Conditions for an energy difference from 2-RDM bounds: two Si–As σ bonds and one unpaired electron of the radical [SiH3][As][SiH3] with its As–Si3 bond stretched to 4.75 Å

The radical AsH₆Si₂ (SMILES [SiH3][As][SiH3], with its heavy atoms numbered from the left), with its As–Si3 bond stretched from 2.31 to 4.75 Å. Bond lengths in Å: Si1–As 2.31. We keep 5 electrons in 5 atom-centred combinations of ROHF/def2-SVP orbitals of the doublet, and freeze the other 62. They are 1 = sp(Si1→As), 2 = sp(As→Si1), 3 = p(As→Si3), 4 = sp(Si3→As), 5 = pz(As).

H = Σ h_pq E_pq + ½ Σ (pq|rs)(E_pq E_rs − δ_qr E_ps), where E_pq = a_p†a_q + b_p†b_q, and a and b annihilate up and down electrons. Our bounds are for this finite model, defined by these rounded integrals, with h_pq = h_qp, (pq|rs) = (qp|rs) = (rs|pq) and all others zero. All energies are in millihartree.
h11 = −1338, h22 = −1626, h33 = −1429, h44 = −866, h55 = −1444, h12 = −334, h13 = 1, h14 = 1, h23 = −17, h24 = 5, h34 = −28
(11|11) = 471, (11|22) = 324, (11|33) = 242, (11|44) = 115, (11|55) = 253, (22|22) = 476, (22|33) = 357, (22|44) = 127, (22|55) = 369, (33|33) = 367, (33|44) = 144, (33|55) = 330, (44|44) = 390, (44|55) = 126, (55|55) = 381
(12|12) = 19, (13|13) = 4, (14|14) = 1, (15|15) = 6, (23|23) = 32, (25|25) = 35, (34|34) = 3, (35|35) = 21
(11|12) = 42, (11|13) = −4, (11|14) = −4, (11|24) = −1, (11|34) = 4, (22|12) = 38, (22|13) = −2, (22|14) = −2, (22|23) = 2, (22|24) = −2, (22|34) = −2, (33|12) = 14, (33|13) = 1, (33|23) = 4, (33|34) = −2, (44|12) = 2, (44|13) = 5, (44|14) = 1, (44|23) = 5, (44|24) = 1, (55|12) = 15, (55|13) = −1, (55|14) = −1, (55|24) = −1, (55|34) = −2
(12|13) = −1, (12|14) = −1, (12|34) = 1, (13|14) = 1, (13|23) = 4, (13|34) = 1, (14|23) = 2, (15|25) = 5, (23|34) = 1, (25|35) = 1, (35|45) = −1

Let Δ be the energy of the lowest singlet with 4 electrons less that of the lowest doublet with 5, which is an ionization energy within these orbitals. The difference of two lower bounds only estimates Δ. A rigorous window takes each lower bound against the other state's upper bound, so its width is the sum of the two gaps. Which conditions narrow it? The variational 2-RDM (two-electron reduced density matrix) lower bound, or bootstrap, is a semidefinite program. Its unknowns are the one- and two-body moments (expectation values), and it minimizes ⟨H⟩ under conditions that the true state meets. The moments that it finds, the minimizer, need not be those of any state. They can be taken real, and averaged over spin rotations and the changes of orbitals' signs that leave H unchanged. For an open shell, averaging over rotations makes the program smaller but the bound weaker. We start with the sum rules ⟨N⟩ = 5, ⟨E_pq N⟩ = 5⟨E_pq⟩ and ⟨S²⟩ = ¾ for the doublet, or ⟨N⟩ = 4, ⟨E_pq N⟩ = 4⟨E_pq⟩ and ⟨S²⟩ = 0 for the singlet, and with ⟨O†O⟩ ≥ 0 for every O that removes two electrons (the P condition), adds two (Q) or moves one (G). At each step we try further conditions, going on to larger ones, up to a limit, if none gains much. We shortlist them by their results, and from that list keep for both states the cheapest that narrows the window at least half as much as the best. Where a cost differs between the states we give the larger.

For orbital 1, say, n1 = E11, m1 = 2 − n1, q1 = n1 − 1, S1 is its spin, and s1 and d1 project on single and double occupation. Numbers are computed in floating point unless they are called proved. Proved bounds are rounded outwards. Unproved energies and gains can be off by 1 in their last digit, as we round them so that they add up. Working uses the printed numbers, an expectation value given without working uses the unrounded moments, and a 0 may be a small number rounded.

The upper bounds come from trial states. Their main configurations are given as the number of electrons in each orbital, with their weights rounded down.
With 5 electrons, the lowest doublet eigenvector is at −4837.161, with 11111 54.1%, 02111 26.3%, 20111 15.5%, 11201 1.3%, 11021 0.86%, 02021 0.59%.
With 4 electrons, the lowest singlet eigenvector is at −4490.955, with 11011 40.8%, 02011 28.1%, 11101 12.2%, 20011 8.6%, 02101 6.6%, 20101 3.2%.
They put Δ at 346.206.

Step 1. P, Q and G leave gaps of 2.392 and 1.862. So the difference of the two lower bounds has an error of +0.530, and the window on Δ has width 4.254.

We look at the doublet. We show a few of the moments, rounded, in units of 10⁻⁴. We mostly pick ones that differ a lot from the trial state's, or that a test below depends on.
moment | meaning | trial state | minimizer
s3 | p(As→Si3) singly occupied | 9598 | 9534
S1·S2 | spin correlation of sp(Si1→As) and sp(As→Si1) | −4189 | −4258
S2·S4 | spin correlation of sp(As→Si1) and sp(Si3→As) | −317 | −392
S3·S4 | spin correlation of p(As→Si3) and sp(Si3→As) | −5290 | −6925
S4·S5 | spin correlation of sp(Si3→As) and pz(As) | −4254 | −2461
E43 | an electron from p(As→Si3) to sp(Si3→As) | 3476 | 4098
E32² | a pair from sp(As→Si1) to p(As→Si3) | −3 | −42
Against the trial state, the minimizer changes the terms of H that move no electrons by +0.49. Among the others, it saves most on moving an electron from p(As→Si3) to sp(Si3→As) (−3.88).

To find the numbered tests, we scan thousands of simple inequalities at the minimizer, and pick a few that it breaks, favouring short ones with a large estimated gain.

(1) W = 3 S3·S4 − 5 S3·S5 vanishes unless p(As→Si3) has an unpaired electron. If only orbital 4 has one too, W ≥ −9/4, and if only 5 has, W ≥ −5/4. If both have, W is −½ in the quartet and −3 or 4 in the doublets. So W ≥ −3 s3.
⟨3 s3 + 3 S3·S4 − 5 S3·S5⟩ = 3(9534) + 3(−6925) − 5(2286) = −3603, which is impossible. The trial state gives 1116. Mixing in 3603/4719 ≈ 76% of the trial state would repair it, so alone it can close at most that much of the gap.

(2) An odd number of electrons in sp(Si1→As), sp(As→Si1) and sp(Si3→As) leaves a net spin. With Y = q1 + q2 + q4 and T = S1 + S2 + S4, Y + 2Tz is odd, so its square is at least 1, and averaging over rotations gives 3Y² + 4T² ≥ 3.
⟨Y²⟩ = ⟨3 − s1 − s2 − s4 + 2 q1q2 + 2 q1q4 + 2 q2q4⟩ = 30000 − 5687 − 5685 − 9543 + 2(−4313) + 2(−91) + 2(90) = 457
⟨T²⟩ = ⟨¾ s1 + ¾ s2 + ¾ s4 + 2 S1·S2 + 2 S1·S4 + 2 S2·S4⟩ = ¾(5687) + ¾(5685) + ¾(9543) + 2(−4258) + 2(352) + 2(−392) ≈ 7090
⟨3Y² + 4T² − 3⟩ = 3(457) + 4(7090) − 30000 = −269, which is impossible. The trial state gives 158. So alone it can close at most 269/427 ≈ 63% of the gap.

We look at the singlet.
moment | meaning | trial state | minimizer
q5 | excess electrons in pz(As) | 0 | −4973
s5 | pz(As) singly occupied | 10000 | 4852
n3q4 | electrons in p(As→Si3) times excess electrons in sp(Si3→As) | −2219 | −4229
n3q5 | electrons in p(As→Si3) times excess electrons in pz(As) | 0 | −6579
E34 | an electron from sp(Si3→As) to p(As→Si3) | 4138 | 5681
Against the trial state, the minimizer changes the terms of H that move no electrons by +6.74. Among the others, it saves most on moving an electron from sp(Si3→As) to p(As→Si3) (−8.63).

(3) An odd number of electrons in p(As→Si3) and pz(As) leaves a net spin. With Y = n3 + 2 q4 + q5 and T = S3 + S5, Y + 2Tz is odd, so 3Y² + 4T² ≥ 3.
⟨Y²⟩ = ⟨5 + n3 + 2 d3 − 4 s4 − s5 + 4 n3q4 + 2 n3q5 + 4 q4q5⟩ = 50000 + 7666 + 2(1577) − 4(7291) − 4852 + 4(−4229) + 2(−6579) + 4(1485) = 2670
⟨T²⟩ = ⟨¾ s3 + ¾ s5 + 2 S3·S5⟩ = ¾(4512) + ¾(4852) + 2(−806) = 5411
⟨3Y² + 4T² − 3⟩ = 3(2670) + 4(5411) − 30000 = −346, which is impossible. The trial state gives 185. So alone it can close at most 346/531 ≈ 65% of the gap.

Erdahl's T2 condition is ⟨O†O + OO†⟩ ≥ 0 for any sum O of products of a creator followed by two annihilators. The three-body terms cancel. T2′ extends T2 by letting each of its two squares add its own single annihilators, on any of the same orbitals, to O. Braces limit O to some orbitals. Three sets in braces give the orbitals for each of O's three factors. Doublet or quartet limits O to that spin. We can ask that a few orbitals have a positive reduced density matrix, with only the electron numbers and spins that the other orbitals can complete. Its higher moments are new unknowns, shared with any other condition on those orbitals.
A condition's cost is its number of Lagrange multipliers: one for an equation or inequality, and r(r + 1)/2 for each spin block with r rows, which makes 1000 for P, Q and G. Its gain is the rise in the bound when we add it and solve again.
To search for good orbitals for a type of condition, we estimate the gains of many choices for one state, solve with up to three of the most promising, and list the best for that state. Other candidates may just take the orbitals of a numbered test. In all we solve with 14 conditions, and list 9.
condition | cost | doublet's gain | singlet's gain | error | width
(1) alone | 1 | 0.472 | 0.000 | +0.058 | 3.782
(2) alone | 1 | 0.040 | 0.000 | +0.490 | 4.214
(3) alone | 1 | 0.000 | 0.151 | +0.681 | 4.103
quartet T2 on {1,2} | 3 | 0.000 | 0.000 | +0.530 | 4.254
(2) for every choice of orbitals | 10 | 0.040 | 0.000 | +0.490 | 4.214
density matrix of {2,5} | 15 | 0.015 | 0.000 | +0.515 | 4.239
(3) for every choice of orbitals | 30 | 0.000 | 0.151 | +0.681 | 4.103
T2′ on {5}†{3}{4} | 37 | 0.714 | 0.000 | −0.184 | 3.540
(1) for every choice of orbitals | 60 | 0.472 | 0.000 | +0.058 | 3.782
We keep (1) alone, and the gaps become 1.920 and 1.862.

Step 2. The doublet has the larger gap.
moment | meaning | trial state | minimizer
q2q5 | excess electrons in sp(As→Si1) times excess electrons in pz(As) | 0 | −2
S3·S4 | spin correlation of p(As→Si3) and sp(Si3→As) | −5290 | −5622
S4·S5 | spin correlation of sp(Si3→As) and pz(As) | −4254 | −3843
E43 | an electron from p(As→Si3) to sp(Si3→As) | 3476 | 3674
E52² | a pair from sp(As→Si1) to pz(As) | 0 | −14

T1 is like T2, but for products of three annihilators. The negative eigenvalues of the whole T1 matrix, over spin orbitals, add up to −787 in those units, with most weight on products of the orbitals 345 (23%), 125 (15%), 124 (12%) and 123 (12%). Those of T2 add up to −3249, led by 3†35 (6%), 5†34 (5%), 3†12 (4%) and 4†12 (4%).

(4) An orbital that is empty or doubly occupied acts as a spin ½ (Anderson's pseudospin), which adding a pair flips. W = ¼[(n2 − 1)(n5 − 1) − (E25² + E52²)] is a product of the pseudospins of sp(As→Si1) and pz(As). It is ¼ or −¾ if neither is singly occupied, and otherwise 0. So W ≤ ¼(1 − s5).
⟨¼(1 − s5) − W⟩ = ⟨¼ − ¼ s5 − ¼ q2q5 + ½ E52²⟩ = 2500 − ¼(9993) − ¼(−2) + ½(−14) = −4.75, which is impossible. The trial state gives 0.

(5) This tests the spins and occupations of p(As→Si3), sp(Si3→As) and pz(As) with the T2 operators u = E53a4 and v = E54a3, writing (u,v) for ⟨u†v + vu†⟩.
(u,u) = ⟨½ + ½ q3q4 − ½ q3q5 − ½ q4q5 − 2 S3·S5⟩ = 5000 + ½(−427) − ½(−8) − ½(1) − 2(2364) = 62
(v,v) = ⟨½ + ½ q3q4 − ½ q3q5 − ½ q4q5 − 2 S4·S5⟩ = 5000 + ½(−427) − ½(−8) − ½(1) − 2(−3843) = 12476
(u,v) = ⟨−¼ − ¼ q3q4 + ¼ q3q5 + ¼ q4q5 − S3·S4 + S3·S5 + S4·S5⟩ = −2500 − ¼(−427) + ¼(−8) + ¼(1) − (−5622) + 2364 + (−3843) = 1748
For O = 8u − v, (O,O) = 64(62) + 12476 − 16(1748) = −11524, which is impossible. The trial state gives 2264. So alone it can close at most 11524/13788 ≈ 84% of the gap.

We solve with 18 conditions, and list 10.
condition | cost | doublet's gain | singlet's gain | error | width
(4) alone | 1 | 0.018 | 0.000 | +0.040 | 3.764
(5) alone | 1 | 0.204 | 0.000 | −0.146 | 3.578
T2 on {5}†{3}{4} | 4 | 0.242 | 0.000 | −0.184 | 3.540
T1 on {3}{5}{3,4} | 7 | 0.300 | 0.000 | −0.242 | 3.482
density matrix of {2,5} | 15 | 0.018 | 0.000 | +0.040 | 3.764
T1 on {1,2,5} | 37 | 0.597 | 0.140 | −0.399 | 3.045
quartet T2 on {1,2,5} | 45 | 0.303 | 0.055 | −0.190 | 3.424
T2′ on {4}†{1,2}{1,2} | 56 | 0.308 | 0.182 | −0.068 | 3.292
T1 on {5}{1,3}{2,3,4} | 81 | 0.954 | 0.219 | −0.677 | 2.609
T2′ on {1,2}†{5}{1,2} | 115 | 0.694 | 0.108 | −0.528 | 2.980
We keep T1 on {1,2,5}, and the gaps become 1.323 and 1.722. The window is narrower, but the two errors cancel less well than before.

Step 3. The singlet has the larger gap.
moment | meaning | trial state | minimizer
q5 | excess electrons in pz(As) | 0 | −2813
s5 | pz(As) singly occupied | 10000 | 7097
S1·S2 | spin correlation of sp(Si1→As) and sp(As→Si1) | −3975 | −4018
S1·S4 | spin correlation of sp(Si1→As) and sp(Si3→As) | 154 | 314
E34 | an electron from sp(Si3→As) to p(As→Si3) | 4138 | 5004

(6) This tests the amplitude for moving an electron from sp(Si1→As) to sp(As→Si1) with the T2 operators u = E41a2, v = E42a1 and w = E41a1.
(u,u) = ⟨½ + ½ q1q2 − ½ q1q4 − ½ q2q4 − 2 S1·S4⟩ = 2057
(v,v) = ⟨½ + ½ q1q2 − ½ q1q4 − ½ q2q4 − 2 S2·S4⟩ = 3366
(w,w) = ⟨½ − ½ s1 − ½ q1q4⟩ = 2150
(u,v) = ⟨−¼ − ¼ q1q2 + ¼ q1q4 + ¼ q2q4 − S1·S2 + S1·S4 + S2·S4⟩ = 2648
(u,w) = ⟨−½ E21m1 − ½ E21q4 − ½ E41E24⟩ = 55
(v,w) = ⟨½ E21 − ½ E21m1 + ½ E41E24⟩ = −120
For O = 14u − 11v − w, (O,O) = 196(2057) + 121(3366) + 2150 − 308(2648) − 28(55) + 22(−120) = −7156, which is impossible. The trial state gives 14231. So alone it can close at most 7156/21387 ≈ 33% of the gap.

We solve with 26 conditions, and list 11.
condition | cost | doublet's gain | singlet's gain | error | width
(6) alone | 1 | 0.001 | 0.027 | −0.373 | 3.017
T2 on {4}†{1}{1,2} | 7 | 0.026 | 0.061 | −0.364 | 2.958
quartet T2 on {1,2,4} | 45 | 0.038 | 0.213 | −0.224 | 2.794
T2′ on {5}†{3,4}{3,4} | 56 | 0.225 | 0.000 | −0.624 | 2.820
T2′ on {3,4} | 81 | 0.000 | 0.016 | −0.383 | 3.029
T2′ on {1,2}†{4}{1,2} | 115 | 0.102 | 0.217 | −0.284 | 2.726
T1 on {1,5}{2,3}{1,2,3,5} | 146 | 0.277 | 0.444 | −0.232 | 2.324
T1 on {1,2,3,5} | 220 | 0.362 | 0.635 | −0.126 | 2.048
quartet T2 on {1,2,3,4} | 300 | 0.179 | 0.994 | +0.416 | 1.872
density matrices of {1,2,3}, {1,2,4} and {2,3,4} | 309 | 0.642 | 1.343 | +0.302 | 1.060
T2 on {2,3,4}†{1,2}{1,2,3} | 345 | 0.487 | 0.456 | −0.430 | 2.102
We keep T1 on {1,2,3,5}, and the gaps become 0.961 and 1.087.

Step 4. The singlet has the larger gap.
moment | meaning | trial state | minimizer
q5 | excess electrons in pz(As) | 0 | −3771
s5 | pz(As) singly occupied | 10000 | 6128
S1·S2 | spin correlation of sp(Si1→As) and sp(As→Si1) | −3975 | −4012
S1·S4 | spin correlation of sp(Si1→As) and sp(Si3→As) | 154 | 240
E34 | an electron from sp(Si3→As) to p(As→Si3) | 4138 | 5311

(7) This tests the spins and occupations of sp(Si1→As), sp(As→Si1) and sp(Si3→As) with the T2′ operators u = E14a1, v = a2E24 and w = n1a4.
(u,u) = ⟨½ + ½ q1 + ½ s1 − 2 S1·S4⟩ = 6068
(v,v) = ⟨½ − ½ q2 + ½ s2 − 2 S2·S4⟩ = 7045
(w,w) = ⟨2 + 2 q1 − s1⟩ = 10102
(u,v) = ⟨−¼ − ¼ q1 + ¼ q2 + ¼ q1q2 + S1·S2⟩ = −6538
(u,w) = ⟨−1 − q1 + ½ s1⟩ = −5051
(v,w) = ⟨½ + ½ q1 − ½ q2 − ½ q1q2⟩ = 5051
For O = 18u + 16v + w, (O,O) = 324(6068) + 256(7045) + 10102 + 576(−6538) + 36(−5051) + 32(5051) = −6438, which is impossible. The trial state gives 9298.

We solve with 14 conditions, and list 7.
condition | cost | doublet's gain | singlet's gain | error | width
(7) with any coefficients | 6 | 0.000 | 0.029 | −0.097 | 2.019
T2 on {1,2} | 39 | 0.000 | 0.000 | −0.126 | 2.048
T2′ on {1,2} | 81 | 0.000 | 0.000 | −0.126 | 2.048
density matrix of {1,2,4} | 103 | 0.145 | 0.365 | +0.094 | 1.538
T1 on {1,3}{1,2,3}{1,3,4} | 115 | 0.136 | 0.211 | −0.051 | 1.701
quartet T2 on {1,2,3,4} | 300 | 0.174 | 0.624 | +0.324 | 1.250
T1 on {1,4}{1,3,4}{2,3,4,5} | 328 | 0.485 | 0.196 | −0.415 | 1.367
We keep the density matrix of {1,2,4}, and the gaps become 0.816 and 0.722.

Step 5. The doublet has the larger gap.
moment | meaning | trial state | minimizer
S1·S3 | spin correlation of sp(Si1→As) and p(As→Si3) | −314 | −360
S3·S4 | spin correlation of p(As→Si3) and sp(Si3→As) | −5290 | −5635
S4·S5 | spin correlation of sp(Si3→As) and pz(As) | −4254 | −3863
E41 | an electron from sp(Si1→As) to sp(Si3→As) | 45 | 88
E43 | an electron from p(As→Si3) to sp(Si3→As) | 3476 | 3613

(8) This tests the spins and occupations of p(As→Si3), sp(Si3→As) and pz(As) with the T2 operators u = E53a4, v = E54a3 and w = E53a1.
(u,u) = ⟨½ + ½ q3q4 − ½ q3q5 − ½ q4q5 − 2 S3·S5⟩ = 58
(v,v) = ⟨½ + ½ q3q4 − ½ q3q5 − ½ q4q5 − 2 S4·S5⟩ = 12521
(w,w) = ⟨½ + ½ q1q3 − ½ q1q5 − ½ q3q5 − 2 S3·S5⟩ = 285
(u,v) = ⟨−¼ − ¼ q3q4 + ¼ q3q5 + ¼ q4q5 − S3·S4 + S3·S5 + S4·S5⟩ = 1743
(u,w) = ⟨½ E41q3 − ½ E41q5⟩ = 3
(v,w) = ⟨½ E31E43 − ½ E51E45⟩ = −201
For O = 16u − 2v − w, (O,O) = 256(58) + 4(12521) + 285 − 64(1743) − 32(3) + 4(−201) = −47235, which is impossible. The trial state gives 9138.

We solve with 19 conditions, and list 9.
condition | cost | doublet's gain | singlet's gain | error | width
T1 on {3}{4}{5} | 4 | 0.249 | 0.000 | −0.155 | 1.289
T2 on {5}†{3}{1,4} | 13 | 0.261 | 0.000 | −0.167 | 1.277
T2 on {1,2} | 39 | 0.000 | 0.000 | +0.094 | 1.538
quartet T2 on {1,2,5} | 45 | 0.000 | 0.000 | +0.094 | 1.538
T2′ on {2,5} | 81 | 0.001 | 0.000 | +0.093 | 1.537
density matrix of {1,2,3} | 103 | 0.031 | 0.318 | +0.381 | 1.189
T2′ on {3,4,5} | 606 | 0.279 | 0.041 | −0.144 | 1.218
quartet T2 on {1,2,3,4}†{1,3,4,5}{2,3,4,5} | 820 | 0.428 | 0.433 | +0.099 | 0.677
all of T1 | 875 | 0.617 | 0.318 | −0.205 | 0.603
We keep quartet T2 on {1,2,3,4}†{1,3,4,5}{2,3,4,5}, and the gaps become 0.388 and 0.289.

Step 6. The doublet has the larger gap.
moment | meaning | trial state | minimizer
S1·S3 | spin correlation of sp(Si1→As) and p(As→Si3) | −314 | −348
S1·S5 | spin correlation of sp(Si1→As) and pz(As) | −335 | −368
S3·S5 | spin correlation of p(As→Si3) and pz(As) | 2362 | 2374
S4·S5 | spin correlation of sp(Si3→As) and pz(As) | −4254 | −4203
E43 | an electron from p(As→Si3) to sp(Si3→As) | 3476 | 3510

(9) This tests the spins and occupations of p(As→Si3), sp(Si3→As) and pz(As) with the T2 operators u = E53a4 and v = E54a3.
(u,u) = ⟨½ + ½ q3q4 − ½ q3q5 − ½ q4q5 − 2 S3·S5⟩ = 5000 + ½(−403) − ½(−18) − ½(0) − 2(2374) = 59.5
(v,v) = ⟨½ + ½ q3q4 − ½ q3q5 − ½ q4q5 − 2 S4·S5⟩ = 5000 + ½(−403) − ½(−18) − ½(0) − 2(−4203) = 13213.5
(u,v) = ⟨−¼ − ¼ q3q4 + ¼ q3q5 + ¼ q4q5 − S3·S4 + S3·S5 + S4·S5⟩ = −2500 − ¼(−403) + ¼(−18) + ¼(0) − (−5325) + 2374 + (−4203) ≈ 1092
For O = 14u − v, (O,O) = 196(59.5) + 13213.5 − 28(1092) = −5700.5, which is impossible. The trial state gives 435.

We solve with 11 conditions, and list 6.
condition | cost | doublet's gain | singlet's gain | error | width
(9) with any coefficients | 3 | 0.021 | 0.000 | +0.078 | 0.656
T2′ on {1,2} | 81 | 0.000 | 0.000 | +0.099 | 0.677
T2 on {3,4,5} | 423 | 0.023 | 0.028 | +0.104 | 0.626
density matrix of {1,2,3,4} | 750 | 0.301 | 0.281 | +0.079 | 0.095
all of T1 | 875 | 0.221 | 0.130 | +0.008 | 0.326
T2′ on {1,3,4,5}†{3,4}{3,4,5} | 898 | 0.046 | 0.031 | +0.084 | 0.600
We keep the density matrix of {1,2,3,4}, and the gaps become 0.087 and 0.008.

For comparison, P, Q and G would leave 0.209 and 0.593 with all of T1 at a cost of 875, or 0.020 and 0.031 with all of T2′ at a cost of 10455.

For the member of the multiplet with Sz = S, which S₊ annihilates, instead of the average over rotations, P, Q and G alone would cost 2795 and leave an energy gap of 0.956 for the doublet.

For the conditions that we kept, the Lagrange multipliers write H as a constant plus terms with nonnegative expectation values (a sum-of-squares certificate, too long to print). Rounding them and the trial states, checking in exact arithmetic and rounding the result outwards proves −4837.248 ≤ E(doublet) ≤ −4837.160 and −4490.963 ≤ E(singlet) ≤ −4490.954.
So 346.197 ≤ Δ ≤ 346.294.